One electron on the bare nuclei of C₃H₇ClSi (SMILES [SiH3]C1(Cl)CC1)

The 12 nuclei of C₃H₇ClSi are fixed by this idealized Z-matrix, in bohr and degrees:
Si1
C2 Si1 3.55
Cl3 C2 3.35 Si1 115
C4 C2 2.85 Si1 118 Cl3 −145
C5 C4 2.85 C2 60 Si1 −110
H6 Si1 2.8 C2 111 Cl3 −60
H7 Si1 2.8 C2 111 Cl3 60
H8 Si1 2.8 C2 110 Cl3 180
H9 C4 2.05 C2 118 C5 −105
H10 C4 2.05 C2 120 C5 105
H11 C5 2.05 C2 118 C4 105
H12 C5 2.05 C2 120 C4 −105
One nonrelativistic electron in ℝ³ has H = −½Δ − Σ Zᵢ/rᵢ in atomic units. We enclose the deepest levels of this ion, C₃H₇ClSi⁵⁵⁺.

Bounds are rounded outwards (lower ones down, upper ones up). Percentages come from the printed numbers.

Near a nucleus Z, the other 11 attract by Φ + U₁ + U₂ + …, where the multipole Uₗ has the angular mean square (Mₗrˡ)²/(2l+1), so M₁ is the field. Its 1s level should be near e = −Z²/2 − Φ. Distances are shown rounded, but all sums use them unrounded.
Si1: Φ = 6/3.55 + 17/5.82 + 6/5.50 + 6/5.55 + 3×1/2.8 + 1/7.24 + 1/5.71 + 1/7.30 + 1/5.79 ≈ 8.478, so e ≈ −106.478. The fields, 0.50 from Cl3, 0.48 from C2, 0.20 from C4, 0.20 from C5 and 7 more, combine to M₁ = 1.20; M₂ = 0.200 and M₃ = 0.075.
Cl3: Φ = 14/5.82 + 6/3.35 + 6/5.30 + 6/5.26 + 2×1/6.61 + 1/8.20 + 1/5.47 + 1/7.10 + 1/5.42 + 1/7.05 ≈ 7.543, so e ≈ −152.043. The fields, 0.53 from C2, 0.41 from Si1, 0.22 from C5, 0.21 from C4 and 7 more, combine to M₁ = 1.38; M₂ = 0.260 and M₃ = 0.056.

Cutting space into disjoint balls and their exterior, with Neumann conditions, lowers every level. For a nucleus alone in a ball of radius d, the slopes of hydrogen's regular s and p solutions at Zd give floors, in units of Z²: Cl (d = 0.9) has its first two levels above −0.501×289 and −0.126×289; Si (d = 1) has its first two levels above −0.501×196 and −0.127×196; C (d = 0.7) has no level under −0.522×36; H (d = 0.6) has no level under −2.557. In Cl3's ball the others attract by at most Σ Z/(distance − 0.9) ≈ 14/4.92 + 6/2.45 + 6/4.40 + 6/4.36 + 2×1/5.71 + 1/7.30 + 1/4.57 + 1/6.20 + 1/4.52 + 1/6.15, which rounds up to 9.3. The exterior's potential is harmonic, so it is lowest on some ball's surface. For each ball, here are that attraction, the floors under its first two levels, and the floor under the potential on its surface.
ball | others | first | second | surface
Si1 | 11.0 | −109.2 | −35.9 | −25.0
C2 | 18.7 | −37.5 | – | −27.3
Cl3 | 9.3 | −154.1 | −45.8 | −28.2
C4, C5 | 14.8 | −33.6 | – | −23.4
H9 (the worst H) | 14.3 | −16.9 | – | −16.0
So at most 2 levels lie under ρ = −45.8, set by Cl3's second level, and the ground energy is at least −154.1, against −1568 for the united atom. The balls tried give no ρ a full hartree above the 1s levels of C, so those aren't enclosed.

With that count, Temple's lower bound lies about σ²/(−45.8 − e) under the energy of a trial function with variance σ². A plain 1s has σ² ≈ M₁²/Z² + 9M₂²/2Z⁴ + 45M₃²/Z⁶. The factor 1 + Σ Uₗ(1/(lZ²) + r/((l+1)Z)), over l ≤ L, cancels those multipoles and gains about 9M₁²/4Z⁴ + 15M₂²/2Z⁶ + 525M₃²/8Z⁸.
Si1: σ² ≈ 1.20²/196 + 0.200²/8537 + 0.075²/167323 ≈ 0.0074, and with every remainder bounded it is at most 0.0074, costing 0.0074/60.7 = 0.00012. Polarizing gains 8.4×10⁻⁵ + 4.0×10⁻⁸ + 2.5×10⁻¹⁰, and leaves σ² ≤ 5.5×10⁻⁶, 8.8×10⁻⁸, 5.1×10⁻⁸ for L = 1, 2, 3.
Cl3: σ² ≈ 1.38²/289 + 0.260²/18560 + 0.056²/536390 ≈ 0.0066, and with every remainder bounded it is at most 0.0066, costing 0.0066/106 = 6.2×10⁻⁵. Polarizing gains 5.1×10⁻⁵ + 2.1×10⁻⁸ + 3.0×10⁻¹¹, and leaves σ² ≤ 4.1×10⁻⁶, 2.6×10⁻⁸, 1.9×10⁻⁸ for L = 1, 2, 3.

Lehmann's method treats the 2 functions together: if (H−λ)(H−ρ) is negative on the span of m of them, m levels lie between λ and ρ. Terms between sites are bounded by Cauchy–Schwarz. This and Ritz's upper bounds take 0.2 s of interval arithmetic. The table has each level's enclosure without polarization, its widths before rounding as L grows, and the best enclosure.
level | near | L=0 | widths at L=1, 2, 3 | best | width/Φ
1 | Cl3 | [−152.043312, −152.043249] | 4×10⁻⁸, 2×10⁻¹⁰, 2×10⁻¹⁰ | [−152.043300337, −152.043300336] | 1×10⁻⁸%
2 | Si1 | [−106.47858, −106.47845] | 9×10⁻⁸, 1×10⁻⁹, 7×10⁻¹⁰ | [−106.478542850, −106.478542848] | 2×10⁻⁸%

To more digits Si1's e is in [−106.4784588, −106.4784587], so level 2 lies between 8.40×10⁻⁵ and 8.42×10⁻⁵ below it. The balls' −154.1 was 1.4% too low.